22 free fermions in a floor plan of eleven rectangles

· A B C ·
D E F G H
· I · · ·
J K · · ·

The lettered columns are 1, 1, 1, 1 and 3 wide, and the rows, from the top, 2, 2, 1 and 2 high. Spinless fermions fill the lowest 22 levels λₙ of the continuum −∇² in their union, which has hard walls. Bound each level and the total energy. Which particle numbers close a shell?

Bounds, including those on the gaps between levels, are rounded outwards (lower ones down, upper ones up). Gaps and percentages come from the printed bounds.

With area 25, the Li–Yau bound on the sum is 2π×22²/25 ≥ 121.6. Cutting the region into rectangles, and freeing each side that isn't entirely wall, lowers every level. A rectangle's levels are π² times the sum of (half-waves/length)² along x and y:

piece | size | hard on | levels/π²
ABC | 3×2 | left, right, top | (1/3)² + (1/4)² = 25/144; (2/3)² + (1/4)² = 73/144; (1/3)² + (3/4)² = 97/144; (2/3)² + (3/4)² = 145/144; 1 + (1/4)² = 17/16; too high: 1 + (3/4)² = 25/16
DEFG | 4×2 | left | (1/8)² + 0 = 1/64; (3/8)² + 0 = 9/64; (1/8)² + (1/2)² = 17/64; (3/8)² + (1/2)² = 25/64; (5/8)² + 0 = 25/64; (5/8)² + (1/2)² = 41/64; (7/8)² + 0 = 49/64; (1/8)² + 1 = 65/64; (7/8)² + (1/2)² = 65/64; too high: (3/8)² + 1 = 73/64
H | 3×2 | right, bottom, top | (1/6)² + (1/2)² = 5/18; (1/2)² + (1/2)² = 1/2; (5/6)² + (1/2)² = 17/18; (1/6)² + 1 = 37/36; too high: (1/2)² + 1 = 5/4
I | 1×1 | left, right | 1 + 0 = 1; too high: 1 + 1 = 2
JK | 2×2 | left, right, bottom | (1/2)² + (1/4)² = 5/16; (1/2)² + (3/4)² = 13/16; 1 + (1/4)² = 17/16; too high: 1 + (3/4)² = 25/16

Hard partitions raise every level:

piece | size | levels/π²
ABC | 3×2 | (1/3)² + (1/2)² = 13/36; (2/3)² + (1/2)² = 25/36; (1/3)² + 1 = 10/9; 1 + (1/2)² = 5/4; (2/3)² + 1 = 13/9; too high: 1 + 1 = 2
DEFGH | 7×2 | (1/7)² + (1/2)² = 53/196; (2/7)² + (1/2)² = 65/196; (3/7)² + (1/2)² = 85/196; (4/7)² + (1/2)² = 113/196; (5/7)² + (1/2)² = 149/196; (6/7)² + (1/2)² = 193/196; (1/7)² + 1 = 50/49; (2/7)² + 1 = 53/49; (3/7)² + 1 = 58/49; 1 + (1/2)² = 5/4; (4/7)² + 1 = 65/49; (5/7)² + 1 = 74/49; (8/7)² + (1/2)² = 305/196; (6/7)² + 1 = 85/49; too high: (9/7)² + (1/2)² = 373/196
I | 1×1 | too high: 1 + 1 = 2
JK | 2×2 | (1/2)² + (1/2)² = 1/2; (1/2)² + 1 = 5/4; 1 + (1/2)² = 5/4; too high: 1 + 1 = 2

Crouzeix–Raviart levels μₙ on triangles of diameter at most h give 1/λₙ ≤ 1/μₙ + (0.1893h)² (Liu). This proves λ₂₅ ≥ 16.8, which lets the Lehmann–Goerisch method turn 24 piecewise polynomial Ritz functions into lower bounds. Level by level, there are four lower bounds and two upper ones:

n | ≥ cut | ≥ enclosing 7×7 box | ≥ Liu | ≥ Lehmann | ≤ Ritz | ≤ partitioned
1 | 0.15 | 0.40 | 1.42 | 1.43244 | 1.43246 | 2.67
2 | 1.38 | 1.00 | 2.84 | 2.85719 | 2.85721 | 3.28
3 | 1.71 | 1.00 | 3.10 | 3.12511 | 3.12513 | 3.57
4 | 2.62 | 1.61 | 3.80 | 3.82323 | 3.82325 | 4.29
5 | 2.74 | 2.01 | 4.66 | 4.69869 | 4.69871 | 4.94
6 | 3.08 | 2.01 | 5.31 | 5.34767 | 5.34769 | 5.70
7 | 3.85 | 2.61 | 5.61 | 5.65820 | 5.65822 | 6.86
8 | 3.85 | 2.61 | 6.40 | 6.46668 | 6.46672 | 7.51
9 | 4.93 | 3.42 | 7.22 | 7.28992 | 7.28994 | 9.72
10 | 5.00 | 3.42 | 8.36 | 8.48603 | 8.48612 | 10.08
11 | 6.32 | 3.62 | 9.15 | 9.26370 | 9.26376 | 10.68
12 | 6.64 | 4.02 | 9.64 | 9.77452 | 9.77466 | 10.97
13 | 7.55 | 4.02 | 10.15 | 10.31542 | 10.31560 | 11.69
14 | 8.01 | 5.03 | 10.72 | 10.83771 | 10.83779 | 12.34
15 | 9.32 | 5.03 | 10.74 | 10.87895 | 10.87911 | 12.34
16 | 9.86 | 5.23 | 11.72 | 11.89050 | 11.89082 | 12.34
17 | 9.93 | 5.23 | 12.15 | 12.31437 | 12.31450 | 12.34
18 | 10.02 | 5.84 | 12.20 | 12.35473 | 12.35484 | 13.10
19 | 10.02 | 5.84 | 12.41 | 12.57958 | 12.57987 | 14.26
20 | 10.14 | 6.44 | 13.45 | 13.67594 | 13.67649 | 14.91
21 | 10.48 | 6.84 | 14.21 | 14.41522 | 14.41614 | 15.36
22 | 10.48 | 6.84 | 14.80 | 15.05263 | 15.05334 | 17.13

Below, bracketing sums the cut and partitioned columns, and the finer Liu row and the last row sum theirs. The other rows are separate runs. Rows with a polynomial degree use Lehmann–Goerisch and Ritz, on meshes that are plain or graded towards the re-entrant corners. Liu's totals are compared with the last upper bound.

method | size | total ≥ | total ≤ | gap/upper | time
bracketing | 5 and 4 pieces | 138 | 217 | 36% | –
Liu, h = 0.56 | 460 edges | 162.5 | – | 16% | 60 ms
Liu, h = 0.14 | 7744 edges | 190.0 | – | 1.3% | 1.1 s
degree 2 | 133 functions | no bound, as Ritz value 24 is 19.17 | 206.6 | – | 10 ms
degree 3 | 322 functions | 183 | 194 | 5.7% | 40 ms
degree 3, graded | 850 functions | 188.6 | 193.1 | 2.3% | 0.1 s
degree 5, graded | 3946 functions | 192.5384 | 192.5424 | 0.0021% | 0.4 s

With λ₂₃ ≥ 15.64648, the lower bounds' mean spacing is 0.646. The widest proved gaps follow one particle (at least 1.42, or 2.2 spacings), nine particles (at least 1.19, or 1.8 spacings) and 19 particles (at least 1.09, or 1.7 spacings). Even the narrowest, after 17 particles, is at least 0.040, so all 22 levels are simple.